Is there a gap in a four-state chain with the moves 02 ↔ 10, 03 ↔ 31 and 11 ↔ 13?

Each site of an infinite chain has the states |0⟩, |1⟩, |2⟩, |3⟩, and H = Σhᵢ, where hᵢ acts on 2 consecutive sites as 2P₁ + 2P₂ + P₃ + P₄, with orthogonal projectors on
P₁: |02⟩ + |10⟩
P₂: |03⟩ − 2|31⟩
P₃: |11⟩ − |13⟩
P₄: the span of |00⟩, |12⟩, |21⟩
Bound Δ, the infimum of the positive spectrum over all finite defects and domain walls between zero-energy states.

All bounds are rounded outwards (lower ones down, upper ones up). The percentage width comes from the printed bounds, as does the percentage after “at least”, which is rounded down.

Up to period 3, the repeating patterns on which no term acts are 2, 3, 23, 223 and 233.

Upper bounds. H maps a finite defect in such patterns only to other shapes and positions of it, and any positive level among these is at least Δ. A search of hundreds of defects for low levels gave these examples:
- …333 1 222… and …333 03 222… form a closed class, which stays in place. On it 5H = [[13,−4], [−4,2]]. Here the lowest level is (15 − √185)/10 ≤ 0.1399.
- …333 11 222…, …333 13 222…, …333 031 222…, …333 033 222… and …333 003 222… form a closed class, which stays in place. On it 10H = [[31,−5,−8,0,0], [−5,21,0,−8,0], [−8,0,30,0,−8], [0,−8,0,4,0], [0,0,−8,0,14]]. Here the lowest level is at most 0.07005.
- …333 0203 222… belongs to a closed class of 40 shapes, which stays in place. Here the lowest level is at most 0.06495.
- …222 0 333… reaches more than 1000 shapes. Keeping 3, 10, 40, 200, 1000 of them, always adding the narrowest neighbour (widths up to 3, 4, 5, 7, 9), and minimizing ⟨H²⟩/⟨H⟩, which ignores zero modes, gives Δ ≤ 0.133, 0.0686, 0.0657, 0.0638, 0.0637.

On 3 sites, h₁+h₂ splits the strings on which it acts into connected classes. Those with the lowest nonzero levels are:
002 010 (and 3 more with this spectrum): [[2,1], [1,1]], characteristic polynomial x² − 3x + 1, eigenvalues (3 − √5)/2, (3 + √5)/2
003 031 033 311 313: [[14,−8,0,0,0], [−8,20,0,−8,0], [0,0,4,0,−8], [0,−8,0,21,−5], [0,0,−8,−5,21]]/10, characteristic polynomial 125x⁵ − 1000x⁴ + 2795x³ − 3180x² + 1244x − 64, eigenvalues 0.0602, 0.664, 1.64, 2.46, …
022 102 110 130: [[2,2,0,0], [2,4,2,0], [0,2,3,−1], [0,0,−1,1]]/2, characteristic polynomial x(2x³ − 10x² + 13x − 4), eigenvalues 0, 0.449, 1.43, 3.12
023 103 111 113 131 133: [[10,10,0,0,0,0], [10,14,0,0,−8,0], [0,0,10,−5,−5,0], [0,0,−5,10,0,−5], [0,−8,−5,0,21,0], [0,0,0,−5,0,5]]/10, characteristic polynomial x(10x⁵ − 70x⁴ + 173x³ − 181x² + 72x − 6), eigenvalues 0, 0.111, 0.693, 1.46, 1.83, …
030 302 310: [[2,0,−4], [0,5,5], [−4,5,13]]/5, characteristic polynomial x(5x² − 20x + 12), eigenvalues 0, (10 − 2√10)/5, (10 + 2√10)/5
032 312: [[2,−4], [−4,13]]/5, characteristic polynomial 5x² − 15x + 2, eigenvalues (15 − √185)/10, (15 + √185)/10
112 132: [[3,−1], [−1,1]]/2, characteristic polynomial 2x² − 4x + 1, eigenvalues (2 − √2)/2, (2 + √2)/2

Lower bounds. Let εₘ be the least nonzero level of m consecutive terms with open ends. Terms more than 1 apart commute, so their products are ≥ 0, and ‖h‖ ≤ 2. Squaring the block and adding its translates, as Knabe did, then gives Δ ≥ (mεₘ − 2)/(m − 1), which no length below makes positive. More flexibly, a semidefinite program makes Σᵢⱼhᵢhⱼ/(m − |i − j|) − γΣhᵢ/m + Y⊗1 − 1⊗Y ≥ 0 on the block, where Y acts on the excited states of m − 1 terms, within each class of strings that they connect. Over all translates Y cancels and only distant products are missing, so H² ≥ γH and Δ ≥ γ.
m | largest matrix | εₘ ≥ | in the class of | unknowns in Y | γ | seconds
2 | 6 | 0.0602 | 003 | 6 | fails (≈ −1.1) | 0.04
3 | 18 | 0.0104 | 0203 | 75 | fails (≈ −0.24) | 0.1
4 | 52 | 0.00764 | 02003 | 676 | 0.0168 | 2
5 | 148 | 0.0116 | 220003 | 5459 | 0.0582 | 44

What mattered at m = 4. Each version of that inequality is limited by a worst block state (uncertified), whose products at distance 0, 1, … add up to about the best γ, in units of its energy. With Y = 0 it has 7, 28, 40, 25% of its energy on successive terms (averaged over degenerate states), whereas Y forces equal shares.
version | % of its energy in the leading parts of h | products by distance | γ
Y = 0 | P₁: 42, P₄: 37, P₂: 21 | 1.628, −2.052, ≈0, ≈0 | none
no products beyond distance 1 | P₃: 51, P₂: 31, P₁: 14, P₄: 4 | 1.452, −1.853 | none
full | P₃: 61, P₂: 33, P₁: 4, P₄: 2 | 1.3734, −1.5581, 0.1897, 0.0118 | 0.0168

So 0.0582 ≤ Δ ≤ 0.0637, a width of 8.6% of the upper bound. The level ε₅ ≤ 0.0117, with ≈0, ≈0, 20, 71, 9% of its energy on successive terms (averaged over its degenerate states), lies at least 79% below Δ: the ends put it inside the bulk gap.